Particular solutions in a notched hexagon

The vertices are A(0, 0), B(3, 0), C(2, 2), D(6, 2), E(5, 3) and F(0, 3), anticlockwise. Enclose the lowest eigenvalues of the continuum −∇² with hard walls.

Bounds are rounded outwards (lower ones down, upper ones up), and the relative error ε is rounded up.

In polar coordinates about a corner, with θ = 0 on the next side and continuous across the polygon, write [ν] = J_ν(1.73r) sin νθ. If ν is a multiple of 180°/angle, this vanishes on both adjacent sides. The sum u of the terms below solves −∇²u = 1.73²u exactly, and is fitted to be small on the walls. Every fit starts from an accurate finite-element estimate of the level.

corner | angle | terms | r, θ at (1.2, 1.2) | value there
A | 90° | 1.93[2] + 0.16[4] | 1.697, 45.0° | 0.9352
B | 63.43° | −1.16[2.838] | 2.163, 29.7° | −0.5001
C | 296.57° | 0.96[0.607] − 0.4[1.214] + 0.04[1.821] − 0.41[2.428] − 0.27[3.035] + 0.04[3.642] − 0.79[4.249] | 1.131, 225.0° | 0.6448
D | 45° | 0.81[4] | 4.866, 54.5° | 0.0963
E | 135° | 0.31[4/3] − 1.32[8/3] − 0.98[4] | 4.205, 25.3° | 0.2555
F | 90° | −0.24[2] − 1.95[4] | 2.163, 33.7° | −0.4281

side | u at its midpoint, corner by corner | proved bound on its size along the side
AB | 0.112 + 0.170 + 0.411 − 0.670 = 0.023 | 0.065
BC | 0.278 − 0.228 − 0.419 + 0.360 = −0.009 | 0.065
CD | −0.282 + 0.249 − 0.174 + 0.232 = 0.025 | 0.040
DE | 0.308 − 0.009 − 0.143 − 0.194 = −0.038 | 0.043
EF | −0.607 + 0.236 + 0.117 + 0.228 = −0.026 | 0.037
FA | −0.131 − 0.261 + 0.039 + 0.340 = −0.013 | 0.034

On the disc of radius 1.05 about (1.2, 1.2), the angular mean of u is 1.0036 J₀(1.73r), whose square integrates to 1.0036²π×1.05²(J₀² + J₁²), with J₀ = 0.3304 and J₁ = 0.5817 at the rim. So ‖u‖ ≥ 1.24. Then ε = (wall maximum)√area/‖u‖ ≤ 0.065√10.5/1.24 ≤ 0.17, and Moler–Payne puts a level between 1.73²/(1 ± ε), in [2.55, 3.61]. It is λ₁, since finite elements prove λ₂ ≥ 5.98. Longer sums, with the wavenumber refitted, give:

terms | relative error ε | lower | upper | time
24 | 0.025 | 2.95 | 3.12 | 0.3 s
32 | 0.012 | 2.996 | 3.070 | 0.4 s
40 | 0.0040 | 3.020 | 3.046 | 0.5 s
48 | 0.0011 | 3.0297 | 3.0365 | 0.6 s

With one corner left out and all 40 terms placed at the others, ε is useless without C (ν = 0.607), 0.0032 without D (ν = 4), 0.0024 without B (ν = 2.838), 0.0024 without E (ν = 4/3), 0.0024 without F (ν = 2) and 0.0023 without A (ν = 2).

Higher levels are enclosed in the same way, and numbered by finite-element bounds on their neighbours.

level | the one before ≤ | the next ≥ | ε, 48 terms | enclosure
2 | 3.04 | 8.25 | 0.0012 | 6.071 to 6.086
3 | 6.08 | 10.0 | 0.0032 | 8.421 to 8.476
4 | 8.45 | 10.9 | 0.0026 | 10.264 to 10.318